Density-matrix conditions for a ring of 10 sites in the Hubbard model

The 10 sites have one orbital each, and the 10 bonds are 1–2–…–10 and 1–10. The Hamiltonian is H = −t Σ hᵢⱼ + U Σ nᵢ↑nᵢ↓, where hᵢⱼ = Σσ (c†ᵢσ cⱼσ + h.c.) hops along a bond. Here t = 1 and U = 8, so energies are in units of t.

We bound E₀, the lowest energy of this finite lattice model with five electrons and any spin, by minimizing ⟨H⟩ under conditions that every two-electron density matrix obeys. The dual solutions are verified in interval arithmetic.

Bounds are rounded outwards (lower ones down, upper ones up). Gaps, gains and their percentages come from the printed numbers, and those marked ≤ are rounded up.

The one-electron levels are ±2, ±1.618 (twice) and ±0.618 (twice), so five free electrons leave an open shell, with three in the two orbitals at −1.618. The best determinant found, with Sᶻ = 5/2, gives E₀ ≤ −6.472 and a Lanczos vector of spin 1/2 over 5400 determinants gives E₀ ≤ −7.079, a correlation energy of 0.607.

Averaged over spin rotations and the 20 permutations of the sites that preserve H, the one- and two-electron density matrices have 177 distinct entries, which fix ⟨H⟩ and are tied by ⟨Σnᵢ⟩ = 5 and ⟨c†c(Σnᵢ − 5)⟩ = 0. Condition D asks for ⟨A†A⟩ ≥ 0 for every combination A of products cc, which gives blocks of 55 singlet and 45 triplet pairs. Alone, it lets all 10 electron pairs take the ground state of two electrons with the one-body terms divided by 4. That energy is at least −0.9534 for a singlet and −0.9046 for a triplet, so E₀ ≥ 10×(−0.9534) = −9.5340. This puts 4.08 electrons in one orbital.

Q does the same for c†c†, and G for c†c less a constant, with 100 charge and 100 spin operators. T1 and T2 ask for ⟨A†A + AA†⟩ ≥ 0 with A made of ccc or of c†cc, in which three-electron terms cancel; T2 has 1000 spin-½ and 450 spin-3/2 operators. Symmetry splits the blocks further.

conditions | largest block | seconds | E₀ ≥ | gap/correlation energy
DQ | 18 | 0.2 | −8.137 | 174%
DG | 26 | 0.5 | −7.437 | 59%
DQG | 26 | 0.5 | −7.416 | 56%
DQG + T1 | 83 | 2.3 | −7.366 | 47%
DQG + T2 terms within a bond | 26 | 0.6 | −7.412 | 55%
DQG + T2 terms on any two sites | 72 | 1 | −7.332 | 42%
DQG + T1 + T2 | 252 | 33 | −7.190 | 18%
DQG at Sᶻ = ½, without the spin average | 52 | 3.7 | −7.360 | 46%

The optima found violate the missing conditions by these lowest eigenvalues, for A with a unit vector of coefficients over distinct products of spin orbitals.

optimum | Q (singlet, triplet) | G (charge, spin) | T1 (spin ½, 3/2) | T2 (spin ½, 3/2)
D | −1.3, −1.3 | −1.7, −6.1 | −1.5, −1.5 | −6.1, −6.1
DQ | imposed | −0.12, −0.13 | −0.056, −0.039 | −0.18, −0.21
DG | −0.11, ≥ 0 | imposed | −0.13, −0.0079 | −0.16, −0.039
DQG | imposed | imposed | −0.043, −0.013 | −0.088, −0.037
DQG + T1 | imposed | imposed | imposed | −0.056, −0.023

A most violated T2 operator at the DQG optimum has 2%, 37% and 61% of its weight on one, two and three sites. Of the 0.226 that T1 and T2 gain together, T1 alone brings 22% and T2 within bonds 2%. Taking one block out of DQG lowers its unrounded bound by 4.934 for D's singlets, 0.274 for G's spin block, 0.070 for G's charge block, 0.020 for Q's singlets and 0.009 for D's triplets, and by under 0.001 for Q's triplets. Some of the uncertified optimal moments compare with the symmetry-averaged trial state's as follows.

moment | DQ | DQG | all five | trial state
⟨n₁↑n₁↓⟩ | 0.001 | 0.004 | 0.006 | 0.007
⟨h₁₂⟩ | 0.824 | 0.776 | 0.769 | 0.762
⟨S₁·S₂⟩ | −0.102 | −0.066 | −0.069 | −0.070
natural occupation 2 | 1.381 | 1.287 | 1.311 | 1.333
natural occupation 3 | 1.381 | 1.287 | 1.311 | 1.333
natural occupation 4 | 0.078 | 0.204 | 0.181 | 0.179

As the electron number N varies, the first three rungs give these lower bounds. A dash marks a correlation energy that is too small to divide by.

N | best determinant | trial spin | E₀ ≤ | DQ | DG | DQG | last gap/correlation energy
2 | −3.63440 | 0 | −3.83738 | −3.83739 | −3.83739 | −3.83739 | ≤0.01%
3 | −5.236 | 3/2 | −5.236 | −5.396 | −5.309 | −5.307 | –
4 | −5.854 | 1 | −6.418 | −6.865 | −6.568 | −6.560 | 25%
5 | −6.472 | 1/2 | −7.079 | −8.137 | −7.437 | −7.416 | 56%
6 | −5.938 | 0 | −7.448 | −9.255 | −7.916 | −7.884 | 29%
7 | −5.252 | 1/2 | −6.886 | −9.677 | −8.024 | −7.869 | 60%